Freezing one spin at a time: a lower bound for a 16-site piece of the square lattice in the Hubbard model

The sites, with one orbital each, lie on a square grid:

 1   2
 3   4   5   6
 7       8   9  10
11  12      13  14
15  16

The 19 nearest-neighbour bonds are 1–2, 3–4–5–6, 8–9–10, 11–12, 13–14, 15–16, 1–3, 2–4, 3–7, 5–8, 6–9, 7–11, 9–13, 10–14, 11–15 and 12–16. The Hamiltonian is H = −t Σ hᵢⱼ + U Σ nᵢ↑nᵢ↓, where hᵢⱼ = Σσ (c†ᵢσ cⱼσ + h.c.) hops along a bond. Here t = 1 and U = 2, so energies are in units of t.

We bound E₀, the lowest energy of this finite lattice model with 14 electrons, from below using only 16×16 matrices.

Bounds are rounded outwards (lower ones down, upper ones up), unless marked “about”. Gaps and percentages come from the printed numbers.

The one-electron levels are ±2.557, ±2.288, ±2.053, ±1.451, ±0.874, ±0.371 and 0 (four times), so 14 free electrons leave an open shell, with two in the four orbitals at 0. Minimizing the one-body part and the interaction separately gives about −19.19. From above, the best determinant found, with Sᶻ = 1, gives −13.693 and a matrix-product state of bond dimension 200 gives E₀ ≤ −14.380, a correlation energy of 0.687.

Every multiplet has a state with seven electrons of each spin. Write H = H↑ + H↓, where H↑ has the up spins' one-body terms and half of the interaction. The down electrons don't move in H↑ (a Falicov–Kimball model), so its minimum is found by freezing them on seven sites, raising those by 1, and filling the lowest seven levels. H↓ has the same minimum. There are 11,440 patterns, in 4,597 symmetry classes, and all were bounded in interval arithmetic in 0.3 s. These are the lowest eight and the highest two. A bond is cut if just one of its ends holds a frozen electron.

frozen on | equivalent patterns | bonds cut | moving electrons there | energy ≥
{1, 6, 8, 10, 12, 13, 15} | 1 | 14 | 1.32 | −7.9588
{4, 6, 8, 10, 12, 13, 15} | 1 | 15 | 1.35 | −7.9373
{6, 7, 8, 10, 12, 13, 15} | 1 | 14 | 1.37 | −7.9192
{5, 6, 8, 10, 12, 13, 15} | 1 | 11 | 1.44 | −7.8749
{1, 4, 6, 8, 10, 12, 13} | 2 | 15 | 1.34 | −7.8616
{1, 4, 6, 8, 10, 12, 15} | 2 | 15 | 1.35 | −7.8563
{1, 4, 6, 10, 12, 13, 15} | 2 | 15 | 1.37 | −7.8477
{2, 6, 8, 10, 11, 13, 16} | 1 | 15 | 1.43 | −7.8370
{2, 3, 4, 7, 9, 11, 16} | 1 | 11 | not unique | −6.8415
{2, 3, 4, 5, 7, 11, 16} | 1 | 8 | not unique | −6.8190

With {1, 6, 8, 10, 12, 13, 15} frozen, the filled levels are −2.295, −1.962, −1.713, −1.077, −0.739, −0.173 and 0, and the next is 0.738. Before rounding, the filled levels add up to the table's first energy, so E₀ ≥ 2×(−7.9588) = −15.9176. That closes 68% of the distance from −19.19 to the upper bound and leaves 224% of the correlation energy.

Nothing yet makes the frozen and the moving electrons share one density, as the two spins do at Sᶻ = 0 in any multiplet. Adding Σ wᵢ(nᵢ↑ − nᵢ↓) to H↑ and subtracting it from H↓ leaves H unchanged, and keeps the halves mirror images. A moving electron now pays wᵢ and a frozen one −wᵢ. The table gives mean densities per spin and site for the pattern above, each rounded on its own, and tuned values of w, with w₁ = 0.

equivalent sites | frozen | moving | trial state | w
1 | 1 | 0.24 | 0.40 | 0
2 | 0 | 0.71 | 0.39 | −0.02
3 | 0 | 0.65 | 0.39 | −0.01
4 | 0 | 0.44 | 0.40 | 0
5 | 0 | 0.62 | 0.43 | 0.04
6, 8 | 1 | 0.17 | 0.47 | −0.07
7 | 0 | 0.49 | 0.45 | 0.05
9 | 0 | 0.66 | 0.42 | 0.02
10, 13 | 1 | 0.18 | 0.49 | −0.07
11 | 0 | 0.66 | 0.39 | −0.01
12, 15 | 1 | 0.19 | 0.48 | −0.07
14 | 0 | 0.72 | 0.45 | 0.02
16 | 0 | 0.72 | 0.41 | −0.03

lowest patterns now | bonds cut | filled levels' sum ≥ | Σw over the pattern | energy ≥
{2, 3, 6, 7, 12, 14, 15} | 13 | −7.7883 | −0.17 | −7.6183
{2, 3, 6, 7, 8, 12, 15} | 13 | −7.8776 | −0.26 | −7.6176
{6, 7, 8, 10, 12, 13, 15} | 14 | −7.9851 | −0.37 | −7.6151
{2, 3, 7, 10, 12, 13, 15} | 13 | −7.8745 | −0.26 | −7.6145
{2, 3, 6, 9, 12, 14, 15} | 15 | −7.8124 | −0.2 | −7.6124
{2, 3, 5, 6, 12, 14, 15} | 14 | −7.7915 | −0.18 | −7.6115

So E₀ ≥ 2×(−7.6183) = −15.2366, and the gap shrinks by 44%, to 125% of the correlation energy. For other U and electron numbers N the same steps give:

U | N | a lowest pattern at w = 0 | bonds cut | E₀ ≥ | with tuned w | E₀ ≤ (determinant)
−4 | 14 | {2, 3, 5, 9, 11, 14, 16} | 19 | −39.369 | −38.792 | −36.272
0.5 | 14 | {1, 6, 8, 10, 12, 13, 15} | 14 | −18.240 | −17.956 | −17.730
4 | 14 | {1, 6, 8, 10, 12, 13, 15} | 14 | −13.749 | −12.876 | −9.952
8 | 14 | {1, 6, 8, 10, 12, 13, 15} | 14 | −11.207 | −10.404 | −6.728
16 | 14 | {7, 10, 12, 13, 14, 15, 16} | 6 | −9.592 | −9.073 | −5.361
2 | 8 | {2, 6, 7, 16} | 8 | −15.562 | −15.173 | −14.615
2 | 10 | {1, 6, 8, 10, 12} | 10 | −16.562 | −16.020 | −15.180
2 | 12 | {6, 8, 10, 12, 13, 15} | 12 | −16.617 | −15.796 | −14.555
2 | 16 | {1, 4, 6, 7, 8, 12, 14, 15} | 17 | −14.238 | −14.238 | −12.543
2 | 18 | {2, 3, 4, 5, 7, 9, 11, 14, 16} | 14 | −11.918 | −11.237 | −9.693
2 | 20 | {1, 2, 3, 4, 5, 7, 9, 11, 14, 16} | 12 | −8.617 | −7.796 | −6.555